Weighted clusters for the mixed-spin (1/2, 1) Heisenberg model on the triangle-decorated Union Jack lattice, J = (0.5, 0.8, 0.5, 1, 1)

Spins 1/2 (A sites) and 1 (B, C and D sites) sit on the infinite Union Jack lattice with an extra site joined to both ends of every bond. Its 2D cell has eight sites (A, B, C1, C2, D1 to D4), and A(1,0) is A shifted by (1,0) cells. Each cell's 18 bonds form five symmetry classes:
class 1, J₁ = 0.5: A–A(1,0), A–A(0,1) (original bonds, making a connected net)
class 2, J₂ = 0.8: A–C1, A–C1(−1,0), A–C2, A–C2(0,1) (making a connected net)
class 3, J₃ = 0.5: A–B, A–B(−1,0), A–B(0,1), A–B(−1,1) (original bonds, making a connected net)
class 4, J₄ = 1: A–D1, A–D2, A–D3, A–D4(−1,0) (making four-arm stars)
class 5, J₅ = 1: B–D1, B–D2(0,−1), B–D3(1,−1), B–D4 (making four-arm stars)
H = Σ J Sᵢ·Sⱼ counts each bond once, with ħ = 1. Bound the ground-state energy per site, e.

Bounds are rounded outwards (lower ones down, upper ones up). Unless stated otherwise, gaps and percentages come from the printed numbers.

Let c₁, c₂, c₃, c₄, c₅ be the means of ⟨S·S⟩ over each class. Then e = 0.125 c₁ + 0.4 c₂ + 0.25 c₃ + 0.5 c₄ + 0.5 c₅. Adding angular momenta shows 4c₂ ≥ −5/2 on a four-arm star (A, C1, C2, C1(−1,0), C2(0,1)), 4c₅ ≥ −5 on a four-arm star (B, D1, D4, D2(0,−1), D3(1,−1)), 4c₂ + 4c₄ ≥ −9/2 on an eight-arm star, 4c₁ + 4c₂ + 4c₄ ≥ −11/2 on a twelve-arm star and c₃ + c₄ + c₅ ≥ −2 on a triangle (A, B, D1). Multiplying by 0.0375, 0.0625, 0.03125, 0.03125 and 0.25 and summing gives e ≥ −1.2188.

Any state bounds e from above. These repeat a unit along the given cell vectors, perhaps with commuting or disjoint gates on top, so that interval arithmetic can evaluate them on the infinite lattice.
optimized unit | repeated by | e ≤
eight unentangled spins | (1,0) (0,1) | −0.7937
eight spins with 18 commuting gates exp(−iθSᶻSᶻ), one a bond, in local axes | (1,0) (0,1) | −0.9793
one 10-site, one 9-site and one 5-site cluster | (1,1) (1,−2) | −0.9654
one 10-site, one 9-site and one 5-site cluster joined by three 3-site gates | (1,1) (1,−2) | −0.9829

For Anderson's cluster bound, spread one cell's total couplings, 1 for c₁, 3.2 for c₂, 2 for c₃, 4 for c₄ and 4 for c₅, over the matching terms in a cluster, to make an operator W. Averaged over its symmetry copies, ⟨W⟩ = 8e in the ground state, so e ≥ λ/8 for its lowest eigenvalue λ. The weights can be tuned, and other terms added with weights that cancel over equivalent places, since neither changes that average. These are five of 37 clusters tried with tuned weights, each the best trade-off of bound and simplicity in its size range, except IV, picked as a weaker contrast:
I, a triangle with three of its 28 neighbours: A, B, A(0,−1), C2, D1, D2(0,−1)
II, D1 with its two neighbours and six further sites: D1, A, B, D3(1,−1), A(1,−1), A(1,0), A(0,−1), C1, C2
III, D1 with its two neighbours and six further sites: D1, A, B, A(1,0), A(0,−1), C1, C2, D4, D2(0,−1)
IV, a class-2 bond with eight of its 15 neighbours: A, C1, A(1,0), A(−1,0), B, B(0,1), D1, D2, A(0,1), A(0,−1)
V, D1 with its two neighbours and eight further sites: D1, A, B, D3, A(1,−1), A(1,0), A(0,−1), C1, C2, D4, D2(0,−1)

The table has certified lower bounds on e, with the number of free weights in brackets. The gap is from a row's best bound to the best trial state's energy, relative to that energy's magnitude, 0.9829.
cluster | sites | bonds by class | equal weights | tuned weights | added pair terms | added four-site terms | gap | seconds
I | 6 | 1+2+2+2+2 | −1.2604 | none free | none free | none free | 28% | <0.1
II | 9 | 4+4+4+2+2 | −1.3820 | −1.2070 (6) | −1.2033 (11) | −1.2019 (55) | 22% | 1
III | 9 | 2+4+3+3+3 | −1.1637 | −1.1429 (4) | −1.1428 (8) | −1.1425 (28) | 16% | 1
IV | 10 | 4+2+6+2+2 | −1.5043 | −1.3556 (5) | −1.3466 (10) | −1.3445 (60) | 37% | 3
V | 11 | 4+4+4+4+3 | −1.2094 | −1.1031 (7) | −1.0999 (15) | not run | 12% | 10
On V, tuned weights close 47% of the gap from −1.2094 and added pair terms 1.4%. The 9 sites of III beat the 10 of IV by 0.202.

Number the sites of V from 1 to 11. Each row's terms share its weight evenly.
for | terms | equal weight | mean in a ground state of that W | tuned weight
c₁ | 2–6, 2–7 | 0.5 | 0.169 | 1
c₁ | 5–6, 5–7 | 0.5 | −0.223 | 0
c₂ | 2–8, 2–9 | 1.6 | −0.563 | 2.8
c₂ | 6–8, 7–9 | 1.6 | −0.761 | 0.4
c₃ | 2–3 | 0.5 | 0.305 | 1
c₃ | 3–5 | 0.5 | −0.470 | 0
c₃ | 3–6, 3–7 | 1 | 0.340 | 1
c₄ | 1–2 | 1 | −0.545 | 2
c₄ | 2–4 | 1 | −0.707 | 1.3
c₄ | 6–10, 7–11 | 2 | −0.682 | 0.7
c₅ | 1–3 | 4/3 | −1.312 | 1.5
c₅ | 3–10, 3–11 | 8/3 | −1.282 | 2.5
Equal weights let c₃ be −0.470 on 3–5 but 0.340 on the equivalent 3–6. Tuning gives these two terms the weights 0 and 0.50, and both means become 0.280 in a mixture of the tuned W's lowest states. For total Sᶻ = 2, 3, 4, 5, 6, W's lowest levels are −8.8280, −8.8280, −8.8280, −8.8076, −8.8006, and no other sector goes below the least of them. With these rounded weights, interval Cholesky factorization proves W ≥ −8.8281, so e ≥ −1.1036. The table's −1.1031 comes from a separate certificate, with the weights tuned to seven decimals.

That optimum still tells apart operators that the lattice makes equivalent. Added terms equalize the sets (a), (b) and (c) in turn, each the best of up to four tried, using four of the eight further free weights.
set | added terms | mean just before its turn | weight
(a) | S·S on 1–6, 1–7 | −0.320 | 0.1
(a) | S·S on 2–10, 2–11 | −0.306 | 0.35
(a) | S·S on 5–10, 5–11 | −0.379 | −0.45
(b) | S·S on 1–5 | −0.408 | −0.2
(b) | S·S on 6–11, 7–10 | −0.300 | 0.2
(c) | S·S on 2–5 | 0.126 | −0.08
(c) | S·S on 6–7 | 0.187 | 0.08
The twelve earlier weights are now 1.21, −0.21, 2.78, 0.42, 1.41, −0.86, 1.45, 2, 1.15, 0.85, 1.52, 2.48. With this rounding, W ≥ −8.8032, so e ≥ −1.1004, a gain of 0.0032. With unrounded weights, the three steps bring 54%, 31% and 15% of the gain. The table's −1.0999 comes from a separate certificate, with all 15 free weights tuned to seven decimals.

The best lower bound is the table's entry for V with added pair terms, whose certificate isn't printed. So −1.0999 ≤ e ≤ −0.9829, which is 0.1892 to 0.3062 below the unentangled state's −0.7937.
uncertified mean | optimum of cluster V | best trial state | difference × coefficient in e
c₁ | 0.1503 | 0.1887 | 0.0048
c₂ | −0.6127 | −0.5192 | 0.0374
c₃ | 0.2655 | 0.3280 | 0.0156
c₄ | −0.5870 | −0.5219 | 0.0326
c₅ | −1.2929 | −1.2398 | 0.0266
The last column adds up to 0.1170, which is cluster V's gap.

Retuning cluster III, without added terms, at other values of J₂ gives these bounds, beside some of its uncertified means:
J₂ | e ≥ | c₂
0.2 | −1.0118 | −0.28
0.4 | −1.0463 | −0.40
0.6 | −1.0911 | −0.49
1 | −1.1998 | −0.59
1.2 | −1.2604 | −0.62
1.6 | −1.3892 | −0.66
Used as a trial state at another J₂, the original ground state has energy e + (0.5 c₂)(J₂ − 0.8), which can't be below that row's bound. Since e ≤ −0.9829, J₂ = 0.2 gives c₂ ≤ (−1.0118 + 0.9829)/(−0.3) ≤ 0.097.